3-state Potts model on the square-hexagon-dodecagon lattice, with J₁, J₁′, J₂, J₃ and J₅

The infinite square-hexagon-dodecagon lattice has sites (1,−4), (3,−4), (4,−3), (4,−1), (−4,1), (3,1), (4,2), (−4,3), (1,3), (−3,4), (−1,4), (2,4), repeated with periods (5,5) and (−5,10), with metric R² = x² + xy + y². Each site has one of 3 colours s, and H = Σ J δ(sᵢ, sⱼ), counting each pair once, with couplings labelled by symmetry class.

class | R² | example | pairs per site
1 | 3 | (3,1) to (4,2) | 1/2
1′ | 3 | (4,−1) to (3,1) | 1/2
2 | 4 | (3,1) to (1,3) | 1/2
3 | 7 | (4,2) to (1,3) | 1/2
5 | 12 | (7,−1) to (3,1) | 1/2

Bound the ground-state energy per site, E₀, for (J₁, J₁′, J₂, J₃, J₅) = (−20, 22, −6, 4, −17), (−6, 6, −1, 1, −1) and (5, −1, 2, −2, −1).

With spatial averages P = ⟨δ(sᵢ, sⱼ)⟩, the energy per site is E = (1/2)J₁P₁ + (1/2)J₁′P₁′ + (1/2)J₂P₂ + (1/2)J₃P₃ + (1/2)J₅P₅. An inequality that holds in every state of a small cluster can be averaged over all the cluster's symmetry images. That makes it a linear constraint on these moments in any configuration, periodic or not. Below, a, b, c, … are the values on a cluster's sites, in order, and brackets give the classes of their pairs. Each step adds a constraint that the last optimum violates, and minimizes E again. The steps were picked from a wider search, with the final certificate known.

For (−20, 22, −6, 4, −17), E = −10P₁ + 11P₁′ − 3P₂ + 2P₃ − (17/2)P₅. Term by term, E ≥ −43/2 at the moments (P₁, P₁′, P₂, P₃, P₅) = (1, 0, 1, 0, 1).
On the right triangle a (3,1), b (4,2), c (1,3) [ab in class 1; ac in 2; bc in 3], weights −1, 1, 1 give ⟨Σ N²⟩ = 3 − 2P₁ − 2P₂ + 2P₃ ≥ 1, or L₁ = 1 − P₁ − P₂ + P₃ ≥ 0. Here N is the total weight of the sites of one colour, and 3 integers with a given sum have the least Σ N² when as equal as possible. It was −1 at the last optimum; now linear programming gives E ≥ −39/2 at (1, 0, 1, 1, 1).
On the rectangle a (7,−1), b (6,1), c (4,−1), d (3,1) [ab in 1; cd in 1′; bc, da in 5], one of a = b, b = c, c ≠ d, d = a must fail. Their failure rates obey (1 − P₁) + 2(1 − P₅) + (P₁′) ≥ 1, or L₂ = 2 − P₁ + P₁′ − 2P₅ ≥ 0. It was −1; now E ≥ −61/4 at (1, 0, 1, 1, 1/2).
On a (3,1), b (4,2), c (6,−2), d (4,−1) [ab, cd in 1; da in 1′; bc in 5], one of a = b, b = c, c = d, d ≠ a must fail. Their failure rates obey 2(1 − P₁) + (1 − P₅) + (P₁′) ≥ 1, or L₃ = 2 − 2P₁ + P₁′ − P₅ ≥ 0. It was −1/2; now E ≥ −14 at (2/3, 0, 1, 2/3, 2/3).
The certificate is E + 14 = 2L₁ + 3L₂ + (5/2)L₃ + (11/2)P₁′ + (1 − P₂), in which no term is negative. From above, a search of periodic cells suggests colour 1 at (2,−11), (2,−6), (4,−6), (3,1), (6,1), (8,1), (−11,2), (−6,2), (1,3), (−6,4), (1,6), (1,8); otherwise colour 2, with periods (5,5), (15,−15) (24-site cell). Per cell 8 of 12, 0 of 12, 12 of 12, 8 of 12 and 8 of 12 pairs are alike, which matches the optimum, so E₀ = −14.
Relative to the ordering energy (a uniformly random configuration’s energy minus this one’s), −17/6 + 14 = 67/6, the gap went 67%, 49%, 11%, 0, and dropping one constraint reopens it to 12% (L₁), 13% (L₂) or 11% (L₃). For general couplings the multipliers are J₃/2 on L₁, (J₁ + J₃ − 2J₅)/6 on L₂, (J₅ − 2J₁ − 2J₃)/6 on L₃, (J₁ + 3J₁′ + J₃ + J₅)/6 on P₁′ and (−J₂ − J₃)/2 on (1 − P₂). Varying J₃ alone, the proof holds for 0 ≤ J₃ ≤ 6.

For (−6, 6, −1, 1, −1), E = −3P₁ + 3P₁′ − (1/2)P₂ + (1/2)P₃ − (1/2)P₅. With L₁ to L₃, E ≥ −3 at (1, 0, 1, 1, 0).
The certificate is E + 3 = (1/2)L₁ + (1/2)L₃ + (3/2)(1 − P₁) + (5/2)P₁′. Take colour 1 at (3,1), (8,1), (4,2), (−1,4); colour 2 at (4,−1), (1,3), (2,4), (1,8); otherwise colour 3, with periods (5,5), (−5,10) (12-site cell). Per cell 6 of 6, 0 of 6, 0 of 6, 0 of 6 and 0 of 6 pairs are alike, and the moments are (1, 0, 0, 0, 0), so E₀ = −3.
Relative to the ordering energy, −1/6 + 3 = 17/6, dropping one constraint reopens the gap to 18% (L₁) or 8.8% (L₃).

For (5, −1, 2, −2, −1), E = (5/2)P₁ − (1/2)P₁′ + P₂ − P₃ − (1/2)P₅. With L₁ to L₃, E ≥ −2 at (0, 1, 0, 1, 1).
On a (3,1), b (4,−1), c (6,1), d (4,2) [da in 1; ab, cd in 1′; bc in 5], one of a = b, b = c, c = d, d ≠ a must fail. Their failure rates obey 2(1 − P₁′) + (1 − P₅) + (P₁) ≥ 1, or L₄ = 2 + P₁ − 2P₁′ − P₅ ≥ 0. It was −1; now E ≥ −7/4 at (0, 1/2, 0, 1, 1).
On the rectangle a (3,1), b (4,−1), c (6,1), d (7,−1) [cd in 1; ab in 1′; bc, da in 5], one of a = b, b = c, c ≠ d, d = a must fail. Their failure rates obey (1 − P₁′) + 2(1 − P₅) + (P₁) ≥ 1, or L₅ = 2 + P₁ − P₁′ − 2P₅ ≥ 0. It was −1/2; now E ≥ −5/3 at (0, 2/3, 0, 1, 2/3).
The certificate is E + 5/3 = (1/6)L₄ + (1/6)L₅ + (13/6)P₁ + P₂ + (1 − P₃). Take colour 1 at (4,−1), (3,1), (6,1), (−1,4), (2,4), (1,6); otherwise colour 2, with periods (5,5), (−5,10) (12-site cell). Per cell 0 of 6, 4 of 6, 0 of 6, 6 of 6 and 4 of 6 pairs are alike, which matches the optimum, so E₀ = −5/3.
Relative to the ordering energy, 1/2 + 5/3 = 13/6, the gap went 15%, 3.8%, 0, and dropping one constraint reopens it to 3.8% (L₄) or 3.8% (L₅). As P₁′ = 2/3 − (2/3)L₄ + (1/3)L₅ + (1/3)P₁, any configuration within ε of E₀ has 2/3 − 4ε ≤ P₁′ ≤ 2/3 + 2ε.

The searches whose results were kept took under 0.01 s, with candidate clusters and inequalities already listed.